Width of the first band of the optical superlattice −1.5 cos 4x − 2.5 cos 6x + 5 cos 8x

An atom on the infinite line has H = −d²/dx² + V with V = −1.5 cos 4x − 2.5 cos 6x + 5 cos 8x, of period π, in recoil units. Bound the width of band 1, counting the lowest as 1.

Bounds are rounded outwards (lower ones down, upper ones up). Percentages, and bounds on the width for this V, come from the printed numbers.

V is even, so by Floquet theory gap n lies between the levels aₙ and bₙ that grow out of cos nx and sin nx. Band 1 runs from a₀ to min(a₁, b₁), and bounding all three as below shows that these are a₀ and b₁. Subdividing the period proves V ≥ v = −6.8, against −9 from the amplitudes alone.

a₀ is the lowest level among 1, cos 2x, cos 4x, …, where
V × 1 = −1.5 cos 4x − 2.5 cos 6x + 5 cos 8x
V cos 2x = −0.75 cos 2x − 1.25 cos 4x + 1.75 cos 6x − 1.25 cos 8x + 2.5 cos 10x
V cos 4x = −0.75 − 1.25 cos 2x + 2.5 cos 4x − 0.75 cos 8x − 1.25 cos 10x + 2.5 cos 12x
V cos 6x = −1.25 + 1.75 cos 2x − 0.75 cos 10x − 1.25 cos 12x + 2.5 cos 14x
V cos 8x = 2.5 − 1.25 cos 2x − 0.75 cos 4x − 0.75 cos 12x − 1.25 cos 14x + 2.5 cos 16x
Twice the mean of f(H − E)g, for f and g up to cos 8x, is the matrix

  [−2E, 0, −1.5, −2.5, 5]
  [0, 3.25 − E, −1.25, 1.75, −1.25]
  [−1.5, −1.25, 18.5 − E, 0, −0.75]
  [−2.5, 1.75, 0, 36 − E, 0]
  [5, −1.25, −0.75, 0, 64 − E]

At E = −0.3376 its pivots in Gaussian elimination (exact in sign) are 0.675, 3.59, 15.1, 24.6 and −0.00963. As one is negative, min–max gives a₀ < −0.3376. On the omitted waves H − E ≥ q² + v − E, where q ≥ 10 is the wave number. So the Schur complement is at least the matrix minus Σ uuᵀ/(q² + v − E), with u each wave's column of couplings. For the lower bound take E = −0.3383:

omitted | u | denominator
cos 10x | (0, 2.5, −1.25, −0.75, 0) | 100 − 6.8 + 0.3383 = 93.5383
cos 12x | (0, 0, 2.5, −1.25, −0.75) | 144 − 6.8 + 0.3383 = 137.5383
cos 14x | (0, 0, 0, 2.5, −1.25) | 196 − 6.8 + 0.3383 = 189.5383
cos 16x | (0, 0, 0, 0, 2.5) | 256 − 6.8 + 0.3383 = 249.5383

The entries that change are
(2, 2): 3.5883 − 6.25/93.5383 ≈ 3.52148
(2, 3): −1.25 + 3.125/93.5383 ≈ −1.21659
(2, 4): 1.75 + 1.875/93.5383 ≈ 1.77005
(3, 3): 18.8383 − 1.5625/93.5383 − 6.25/137.5383 ≈ 18.77615
(3, 4): 0 − 0.9375/93.5383 + 3.125/137.5383 ≈ 0.01270
(3, 5): −0.75 + 1.875/137.5383 ≈ −0.73637
(4, 4): 36.3383 − 0.5625/93.5383 − 1.5625/137.5383 − 6.25/189.5383 ≈ 36.28795
(4, 5): 0 − 0.9375/137.5383 + 3.125/189.5383 ≈ 0.00967
(5, 5): 64.3383 − 0.5625/137.5383 − 1.5625/189.5383 − 6.25/249.5383 ≈ 64.30092

The pivots become 0.677, 3.52, 15.0, 24.6 and 0.00538. As none is negative, a₀ ≥ −0.3383.

b₁ is the lowest level among sin x, sin 3x, sin 5x, …, where
V sin x = 0.75 sin 3x + 0.5 sin 5x − 3.75 sin 7x + 2.5 sin 9x
V sin 3x = 0.75 sin x + 1.25 sin 3x − 2.5 sin 5x − 0.75 sin 7x − 1.25 sin 9x + 2.5 sin 11x
V sin 5x = 0.5 sin x − 2.5 sin 3x − 0.75 sin 9x − 1.25 sin 11x + 2.5 sin 13x
V sin 7x = −3.75 sin x − 0.75 sin 3x − 0.75 sin 11x − 1.25 sin 13x + 2.5 sin 15x
V sin 9x = 2.5 sin x − 1.25 sin 3x − 0.75 sin 5x − 0.75 sin 13x − 1.25 sin 15x + 2.5 sin 17x
Up to sin 9x the matrix is

  [1 − E, 0.75, 0.5, −3.75, 2.5]
  [0.75, 10.25 − E, −2.5, −0.75, −1.25]
  [0.5, −2.5, 25 − E, 0, −0.75]
  [−3.75, −0.75, 0, 49 − E, 0]
  [2.5, −1.25, −0.75, 0, 81 − E]

At E = 0.5554 its pivots are 0.445, 8.43, 22.6, 11.3 and −0.0249. As one is negative, b₁ < 0.5554. For the lower bound take E = 0.5545:

omitted | u | denominator
sin 11x | (0, 2.5, −1.25, −0.75, 0) | 121 − 6.8 − 0.5545 = 113.6455
sin 13x | (0, 0, 2.5, −1.25, −0.75) | 169 − 6.8 − 0.5545 = 161.6455
sin 15x | (0, 0, 0, 2.5, −1.25) | 225 − 6.8 − 0.5545 = 217.6455
sin 17x | (0, 0, 0, 0, 2.5) | 289 − 6.8 − 0.5545 = 281.6455

The entries that change are
(2, 2): 9.6955 − 6.25/113.6455 ≈ 9.64050
(2, 3): −2.5 + 3.125/113.6455 ≈ −2.47250
(2, 4): −0.75 + 1.875/113.6455 ≈ −0.73350
(3, 3): 24.4455 − 1.5625/113.6455 − 6.25/161.6455 ≈ 24.39309
(3, 4): 0 − 0.9375/113.6455 + 3.125/161.6455 ≈ 0.01108
(3, 5): −0.75 + 1.875/161.6455 ≈ −0.73840
(4, 4): 48.4455 − 0.5625/113.6455 − 1.5625/161.6455 − 6.25/217.6455 ≈ 48.40217
(4, 5): 0 − 0.9375/161.6455 + 3.125/217.6455 ≈ 0.00856
(5, 5): 80.4455 − 0.5625/161.6455 − 1.5625/217.6455 − 6.25/281.6455 ≈ 80.41265

The pivots become 0.446, 8.38, 22.5, 11.3 and 0.0237. As none is negative, b₁ ≥ 0.5545.

So 0.8921 ≤ b₁ − a₀ ≤ 0.8937. With other numbers of waves in each sector:

waves | a₀ | b₁ | uncertainty/width | time
1 | [−2.9, 0.1] | [0.27, 1.01] | 419% | 2 ms
2 | [−0.44, 0.01] | [0.49, 0.94] | 101% | 2 ms
3 | [−0.39, −0.06] | [0.50, 0.92] | 84% | 3 ms
4 | [−0.37, −0.14] | [0.546, 0.640] | 36% | 2 ms
5 | [−0.33829, −0.33762] | [0.55452, 0.55538] | 0.17% | 2 ms
6 | [−0.33827, −0.33790] | [0.55455, 0.55495] | 0.086% | 2 ms
7 | [−0.33826, −0.33798] | [0.55455, 0.55483] | 0.063% | 2 ms
8 | [−0.338252, −0.338175] | [0.554564, 0.554590] | 0.012% | 2 ms
9 | [−0.33824977, −0.33824963] | [0.55456489, 0.55456500] | 2.8×10⁻⁵% | 2 ms

The width therefore lies in [0.89281452, 0.89281477], about 89% of the free value 1 − 0. Against b₁ ≈ 0.5545649, the upper bound from five waves, 0.5553739, is 0.0008090 too high and the lower one, 0.5545249, is 0.0000400 too low. Using the smallest denominator throughout would leave it 0.0003514 too low. Aronszajn's projection of V − v on the same waves leaves it 0.0000278 too low.

A band's Wannier function is centred on x = 0 if its two edges have the same parity, and on π/2 otherwise (Kohn, Zak). Certified with up to 24 waves, and rounded outwards:

band | bottom | top | centre
1 | a₀ ≥ −0.34 | b₁ ≤ 0.56 | π/2
2 | a₁ ≥ 0.69 | a₂ ≤ 2.97 | 0
3 | b₂ ≥ 4.15 | a₃ ≤ 7.33 | π/2

Changing one amplitude:

amplitude of cos 8x | width of band 1
−5 | [0.712, 0.713]
0 | [0.878, 0.879]
2.5 | [0.957, 0.958]
5 | [0.892, 0.893]
10 | [0.731, 0.732]
15 | [0.582, 0.583]